Three proposed lower bounds for three attracting masses, 2, 5 and 7

In the 3D continuum (ħ = 1), three particles with masses 2, 5 and 7 have
H = p₁²/4 + p₂²/10 + p₃²/14 − 2/r₁₂ − 1/r₁₃ − 1/r₂₃.
E is the bottom of the spectrum at zero total momentum.
Test these claims.
(a) Replace each −g/r by its tangent in r², −3g/(2d) + gr²/(2d³), with g/d³ = 0.3mᵢmⱼ. All six modes then have frequency √4.2, so E ≥ 3√4.2 − 1.5·(12^(1/3) + 4.2^(1/3) + 10.5^(1/3)).
(b) The local energy of exp(−20r₁₂/7 − 14r₁₃/9 − 35r₂₃/12) is −2567/504 − (20/9)·cos θ₁ − (5/3)·cos θ₂ − (35/54)·cos θ₃, with θᵢ the angle at i. A triangle's cosines sum to at most 3/2, at 60°, so E ≥ −2567/504 − (20/9 + 5/3 + 35/54)/2.
(c) With reduced masses 10/7, 14/9 and 35/12, no pair can lie below its own ground state, so E ≥ −20/7 − 7/9 − 35/24.

Final and intermediate bounds are rounded outwards (lower ones down, upper ones up) unless marked otherwise, with their coefficients rounded in the safe direction. The gap comes from the printed bounds.

1. A trial state. Any state's mean energy bounds E from above. Put r₁₂ = x + y, r₁₃ = x + z, r₂₃ = y + z, with volume r₁₂r₁₃r₂₃ dx dy dz. For the weight exp(−αx − βy − γz), let Π = αβγ. In units of 1/Π³, the overlap (the integral of 1) is 2(α + β + γ)(αβ + αγ + βγ) − 4Π, and the integral of 1/r₁₂ is 2α²β² + (α + β + γ)Π. By parts, ψ = e^(−F) has ⟨p²⟩ = ⟨∇²F⟩/2. Take ψ = exp(−3r₁₂/2 − r₁₃ − 2r₂₃).
ψ² has (α, β, γ) = (5, 7, 6), Π = 210 and overlap 2·18·107 − 4·210 = 3012. 1/r₁₂ gives 2·35² + 3780 = 6230, 1/r₁₃ gives 2·30² + 3780 = 5580 and 1/r₂₃ gives 2·42² + 3780 = 7308.
Then p₁² gives (3/2)·6230 + 5580 = 14925, p₂² gives (3/2)·6230 + 2·7308 = 23961 and p₃² gives 5580 + 2·7308 = 20196. The kinetic energy is (1/4)·14925 + 0.1·23961 + (1/14)·20196 = 1059789/140 and the net attraction is 2·6230 + 5580 + 7308 = 25348.
Multiplying the exponents by λ gives ⟨H⟩ ≤ 2.5133λ² − 8.4156λ. At λ ≈ 1.674, E ≤ −8.4156²/(4·2.5133) ≤ −7.044.

2. A bound that holds. Each of these momenta is conjugate to its pair's separation, and is squared using p₁ + p₂ + p₃ = 0:
k₁₂ = 2p₁/3 − p₂/3, k₁₂² = 2p₁²/3 + p₂²/3 − 2p₃²/9
k₁₃ = 0.6p₁ − 0.4p₃, k₁₃² = 0.6p₁² − 0.24p₂² + 0.4p₃²
k₂₃ = p₂/3 − 2p₃/3, k₂₃² = −2p₁²/9 + p₂²/3 + 2p₃²/3
The kinetic energy is at least 0.285k₁₂² + 0.142k₁₃² + 0.116k₂₃², term by term:
p₁²: (2/3)·0.285 + 0.6·0.142 − (2/9)·0.116 ≤ 1/4
p₂²: (1/3)·0.285 − 0.24·0.142 + (1/3)·0.116 ≤ 0.1
p₃²: −(2/9)·0.285 + 0.4·0.142 + (2/3)·0.116 ≤ 1/14
As ak² − g/r ≥ −g²/(4a), E ≥ −(4/0.285 + 1/0.142 + 1/0.116)/4 ≥ −7.425.

3. The claims.
(a) comes to −2.991 (rounded down), and is false: the trial state lies at least 4.053 below it. −1/r is concave in r², so its tangents lie above it, and the number is an upper bound.
(b) comes to about −7.362, which the bounds here don't decide. The argument fails. With unequal weights the equilateral triangle isn't the worst: the cosine terms reach 20/9 + 5/3 − 35/54 ≈ 3.241, not 2.269.
(c) comes to −5.094 (rounded down), and is false: the trial state lies at least 1.95 below it. At zero total momentum the pairs' kinetic energies add up to the total only with the weights (mᵢ + mⱼ)/14, which are 1/2, 9/14 and 6/7.

Result: −7.425 ≤ E ≤ −7.044. The gap is 5.4% of the trial state's total binding, 7.044.